Weighted clusters for the mixed-spin (1, 1/2) XXZ model on the kisrhombille lattice, J = (1, 0.5, 1), Δ = 1.5

Spins 1 (A sites) and 1/2 (B and C sites) sit on the infinite kisrhombille lattice (the dual of the tiling 4.6.12). Its 2D cell has six sites (A, B1, B2, C1 to C3), and B1(−1,0) is B1 shifted by (−1,0) cells. Each cell's 18 bonds form three symmetry classes:
class 1, J₁ = 1: A–B1, A–B1(−1,0), A–B1(−1,1), A–B2, A–B2(0,1), A–B2(−1,1) (making a connected net)
class 2, J₂ = 0.5: B1–C1, B1–C2, B1–C3(1,0), B2–C1, B2–C2(0,−1), B2–C3 (making a connected net)
class 3, J₃ = 1: A–C1, A–C1(−1,1), A–C2, A–C2(−1,0), A–C3, A–C3(0,1) (making a connected net)
H = Σ J (SˣᵢSˣⱼ + SʸᵢSʸⱼ + Δ SᶻᵢSᶻⱼ) counts each bond once, with Δ = 1.5 and ħ = 1. Bound the ground-state energy per site, e.

Bounds are rounded outwards (lower ones down, upper ones up), and the levels in the term-by-term sum down. Gaps and percentages come from the printed numbers.

Let t₁, t₂, t₃ be the means of ⟨SˣSˣ + SʸSʸ⟩ over each class and z₁, z₂, z₃ those of ⟨SᶻSᶻ⟩ over each class. Then e = t₁ + 0.5 t₂ + t₃ + 1.5 z₁ + 0.75 z₂ + 1.5 z₃. One bond splits by its total Sᶻ, with levels −0.375 ± √0.640625, 0.75 in classes 1 and 3; −0.4375, 0.0625, 0.1875 in class 2. Term by term, e ≥ −2 × 1.1754 − 0.4375 = −2.7883.

Any state bounds e from above. These repeat a unit along the given cell vectors, perhaps with commuting or disjoint gates on top, so that interval arithmetic can evaluate them on the infinite lattice.
optimized unit | repeated by | e ≤
six unentangled spins | (1,0) (0,1) | −1.3125 + 10⁻⁶
six spins with 18 commuting gates exp(−iθSᶻSᶻ), one a bond, in local axes | (1,0) (0,1) | −1.4021
one 13-site and one 11-site cluster | (2,−2) (1,1) | −1.3678
two 12-site clusters joined by five 4-site and one 2-site gate | (2,−4) (1,0) | −1.3951

For Anderson's cluster bound, spread one cell's total couplings, 6 for t₁, 3 for t₂, 6 for t₃, 9 for z₁, 4.5 for z₂ and 9 for z₃, over the matching terms in a cluster, to make an operator W. Averaged over its symmetry copies, ⟨W⟩ = 6e in the ground state, so e ≥ λ/6 for its lowest eigenvalue λ. The weights can be tuned, and other terms added with weights that cancel over equivalent places, since neither changes that average. These are six of 50 clusters tried with tuned weights, each the best trade-off of bound and simplicity in its size range, except IV, picked as a weaker contrast:
I, A with four of its twelve neighbours: A, B1, C1, C2, B2(−1,1)
II, a class-3 bond with five of its twelve neighbours: A, C1, C1(−1,1), B1, B2, B1(−1,1), B2(−1,1)
III, A with eight of its twelve neighbours: A, B1, C1, C2, B2(−1,1), B2, B2(0,1), C3, C3(0,1)
IV, B1 with its six neighbours and three further sites: B1, C1, C2, C3(1,0), A, A(1,0), A(1,−1), B2, B2(1,0), B2(0,1)
V, a class-3 bond with nine of its twelve neighbours: A, C1, C1(−1,1), B1, B2, C2, C3, B1(−1,1), B2(−1,1), C2(−1,0), C3(0,1)
VI, A with its twelve neighbours: A, C1, C2, C3, C2(−1,0), C3(0,1), C1(−1,1), B1, B2, B1(−1,0), B2(0,1), B1(−1,1), B2(−1,1)

The table has certified lower bounds on e, with the number of free weights in brackets. The gap is from a row's best bound to the best trial state's energy, relative to that energy's magnitude, 1.4021.
cluster | sites | bonds by class | equal weights | tuned weights | added pair terms | added three-site terms | gap | seconds
I | 5 | 2+2+2 | −1.6755 | −1.6752 (2) | none free | none free | 19% | 0.1
II | 7 | 4+4+2 | −1.5811 | none free | none free | none free | 13% | 0.1
III | 9 | 4+6+4 | −1.4843 | −1.4843 (10) | −1.4843 (20) | −1.4843 (34) | 5.9% | 0.3
IV | 10 | 9+6+6 | −1.5335 | −1.5277 (4) | none free | −1.5275 (8) | 8.9% | 0.7
V | 11 | 4+8+6 | −1.4552 | −1.4552 (4) | −1.4552 (14) | −1.4552 (26) | 3.8% | 0.5
VI | 13 | 6+12+6 | −1.4257 | none free | none free | not run | 1.7% | 0.6
The 9 sites of III beat the 10 of IV by 0.0432.

Number the sites of VI from 1 to 13. Equal weights put 1 for t₁ on 1–8, 1–9, 1–10, 1–11, 1–12, 1–13; 0.25 for t₂ on 2–8, 2–9, 3–8, 3–11, 4–9, 4–10, 5–10, 5–13, 6–11, 6–12, 7–12, 7–13; 1 for t₃ on 1–2, 1–3, 1–4, 1–5, 1–6, 1–7; 1.5 for z₁ on 1–8, 1–9, 1–10, 1–11, 1–12, 1–13; 0.375 for z₂ on 2–8, 2–9, 3–8, 3–11, 4–9, 4–10, 5–10, 5–13, 6–11, 6–12, 7–12, 7–13; 1.5 for z₃ on 1–2, 1–3, 1–4, 1–5, 1–6, 1–7. For total Sᶻ = 3, 4, 5, 6, 7, W's lowest levels are −7.3829, −7.9296, −8.5536, 0.3856, 10.1250, and no other sector goes below the least of them. Interval Cholesky factorization proves W ≥ −8.5537, so e ≥ −1.4257.

So −1.4257 ≤ e ≤ −1.4021, which is 0.0896 to 0.1132 below the unentangled state's −1.3125.
uncertified mean | optimum of cluster VI | best trial state | difference × coefficient in e
t₁ | −0.1131 | −0.0816 | 0.0315
t₂ | 0.0064 | 0.0077 | 0.0007
t₃ | −0.1131 | −0.0917 | 0.0214
z₁ | −0.4617 | −0.4698 | −0.0122
z₂ | 0.2436 | 0.2405 | −0.0023
z₃ | −0.4617 | −0.4723 | −0.0159
The last column adds up to 0.0232, which differs from cluster VI's gap of 0.0236 owing to rounding.

Retuning cluster V, without added terms, at other values of Δ gives these bounds, beside some of its uncertified means:
Δ | e ≥ | z₁ | z₂ | z₃
0 | −0.9660 | −0.06 | −0.01 | −0.04
0.5 | −1.0222 | −0.07 | −0.01 | −0.04
1 | −1.0841 | −0.20 | 0.07 | −0.17
2 | −1.8579 | −0.47 | 0.24 | −0.47
2.5 | −2.2742 | −0.48 | 0.25 | −0.48
3.5 | −3.1247 | −0.49 | 0.25 | −0.49
Used as a trial state at another Δ, the original ground state has energy e + (z₁ + 0.5 z₂ + z₃)(Δ − 1.5), which can't be below that row's bound. Since e ≤ −1.4021, Δ = 3.5 gives z₁ + 0.5 z₂ + z₃ ≥ (−3.1247 + 1.4021)/2 ≥ −0.862 and Δ = 1 gives z₁ + 0.5 z₂ + z₃ ≤ (−1.0841 + 1.4021)/(−0.5) ≤ −0.636.